Second-order bounds on the π population of C2 in aniline

Aniline, C₆H₇N, is the planar ring C(NH₂)–CH–CH–CH–CH–CH, numbered 1 to 6 in that order, with N7 on C1. The ring atoms lie on a circle in the yz plane, with z pointing from its centre to C1 and numbers increasing from +z towards +y, and outside bonds are radial (120° angles within substituents). Its bonds, and their symmetric copies, are C1–C2 = 1.41, C2–C3 = 1.39, C3–C4 = 1.40, C1–N7 = 1.38, N–H = 1.01 and C–H = 1.09 Å. Ĥ is the Coulomb Hamiltonian of 8 π electrons (42 more are frozen) in 7 orbitals: π₁² π₂² π₃² π₄² of Hartree–Fock (RHF) in cc-pVDZ, and the 3 virtual π combinations closest to the STO-3G space. Its rounded integrals define a finite-basis problem, not the continuum one. Energies are in Eh, with totals counted from E(RHF) = −285.754 Eh. The Fock levels are π₁ −0.527 (30% on N7), π₂ −0.437 (40% on N7), π₃ −0.332 (27% each on C2 and C6), π₄ −0.277 (29% on C4), π₅ 0.250 (27% each on C3 and C5), π₆ 0.265 (36% on C1) and π₇ 0.479 (19% on C1). Percentages are uncertified weights of orbitals on atoms and, below, of vectors in excitations i → a of the RHF determinant (only the largest are listed).

ψ is the lowest of 260 ¹A₁ states (in C₂v), and A is the π population of C2, the number of electrons in its atomic orbital, averaged over its C₂v images. Operators are projected on these states. Atomic orbitals are the valence STO-3G functions, projected on the active orbitals and Löwdin-orthogonalized. Enclose ⟨A⟩ in ψ with a width quadratic in the error of the trial states φ: configuration interaction truncated by excitation rank. A sharp floor under the second level may be used. Bounds are rounded outwards. Widths are taken from the printed bounds; other table entries, intermediate steps and diagnostics use unrounded values.

As exceptions, shares of the width and ratios quoted in the text come from the printed numbers. The bound s on the sine of φ's angle to ψ is rounded up.

The one-electron matrix of A has the rounded eigenvalues 0 (×5), 0.5 (×2). Filling the unrounded ones from either end with 4 pairs gives A₋ = 0 ≤ A ≤ A₊ = 2. The second ¹A₁ level (73% π₄ → π₆), rounded down, is β = 0.281. A verified Cholesky factorization of Ĥ − β plus a rank-one term proves that only ψ lies below it (this step needs the whole matrix, and is not timed below). Let E and a be the means in φ, r = (Ĥ − E)φ, σ = ‖r‖ and f = (A − a)φ. By Temple and Eckart, the sine of φ's angle to ψ is at most s = σ/√(σ² + (β − E)²).

For x ⊥ φ, subtracting [Ĥ, |x⟩⟨φ| − |φ⟩⟨x|] from A leaves ⟨A⟩ unchanged since ψ is an eigenstate (the hypervirial theorem). In φ, the mean becomes a′ = a − 2⟨r, x⟩ and the spread ρ = ‖f − Kx‖, where K is Ĥ − E projected off φ. Splitting ψ along and across φ then puts ⟨A⟩ between a′ ∓ 2sρ + s²(A∓ − a′ ∓ 2σ‖x‖), and solving Kx ≈ f removes the term linear in s.

CISDTQ has E = −0.0635 and σ = 0.008517, so s = 0.008517/√(0.008517² + 0.3445²) ≈ 0.0248. It has a = 1.09394, ‖f‖ = 0.4330 and ⟨r, f⟩ = 1.46×10⁻⁵. On f, K has mean 0.49593 and root mean square 0.51589, so the best multiple is x = (0.49593/0.51589²) f = 1.86 f, with ρ = 0.4330×√(1 − (0.49593/0.51589)²) ≈ 0.119. With x minimizing ρ among m vectors f, Kf, …:
m | ms | ρ | ‖x‖ | a′ | 2sρ | lower | upper
0 | – | 0.433 | 0 | 1.09394 | 0.0214 | 1.071 | 1.116
1 | 1 | 0.119 | 0.807 | 1.09389 | 0.00590 | 1.087 | 1.101
2 | 4 | 0.0438 | 0.929 | 1.09389 | 0.00216 | 1.0910 | 1.0967
4 | 8 | 0.0125 | 0.959 | 1.09388 | 0.000620 | 1.0925 | 1.0951
8 | 11 | 0.00119 | 0.964 | 1.09388 | 5.88×10⁻⁵ | 1.0931 | 1.0945
16 | 16 | 6.06×10⁻⁶ | 0.964 | 1.09388 | 3.00×10⁻⁷ | 1.0931 | 1.0945

At m = 8 the bounds are 1.09388 − 5.88×10⁻⁵ − 0.000611×(1.094 + 0.016) and 1.09388 + 5.88×10⁻⁵ + 0.000611×(0.906 + 0.016). The two terms in ρ are then 8.4% of the width, against 95% at m = 0. The last x is 56% π₃ → π₅, 14% π₄ → π₆ and 12% π₄ → π₇, and its largest contributions to a′ − a are −1.1×10⁻⁵ (π₂² π₃² π₄ → π₅² π₆² π₇), −1.1×10⁻⁵ (π₁ π₂ π₃² π₄ → π₅² π₆ π₇²) and −6.6×10⁻⁶ (π₁ π₂ π₃² π₄² → π₅² π₆² π₇²).

Diagonalization gives 1.0939, from which these errors are counted. Each row uses the first m within 15% of its best width, and the last column divides its width by 0.0260, the distance from RHF's 1.1199 to the uncertified true 1.0939 (A₋ or A₊ marks a bound no better than that):
φ | dimension | σ | s | error of a | of the last a′ | width at m = 0 | m used | lower | upper | relative width
RHF | 1 | 0.225 | 0.625 | 0.026 | −0.0032 | 2.0 | 4 | 0.4 | 1.8 | 54
CISD | 51 | 0.0713 | 0.205 | 0.0040 | 5.6×10⁻⁵ | 0.45 | 8 | 1.041 | 1.139 | 3.8
CISDT | 134 | 0.0638 | 0.184 | 0.0015 | 0.00021 | 0.40 | 8 | 1.052 | 1.130 | 3.0
CISDTQ | 222 | 0.00852 | 0.0248 | 6.8×10⁻⁵ | −4.5×10⁻⁷ | 0.045 | 8 | 1.0931 | 1.0945 | 0.054
CISDTQ5 | 253 | 0.00787 | 0.0229 | 1.7×10⁻⁵ | 1.8×10⁻⁶ | 0.042 | 8 | 1.0932 | 1.0945 | 0.050

From CISD to CISDTQ5, s falls 9.0-fold, the plain width 11-fold and the corrected one 75-fold. The RHF value, 1.11987, is first excluded by CISDTQ, and CISDTQ5 proves that correlation in this space lowers ⟨A⟩ by 0.0253 to 0.0267. Of the uncertified shift, −0.0260, changes of occupation (chiefly π₃ −0.071, π₄ −0.062, π₅ +0.075, π₆ +0.070 and π₇ +0.030) supply −0.0049. The other −0.0211 is off-diagonal, A_pq times the density matrix, with its largest terms from π₃–π₅ (2×0.249×(−0.0217) ≈ −0.011), π₄–π₆ (2×0.0828×(−0.0272) ≈ −0.0045) and π₁–π₄ (2×0.130×(−0.0112) ≈ −0.0029).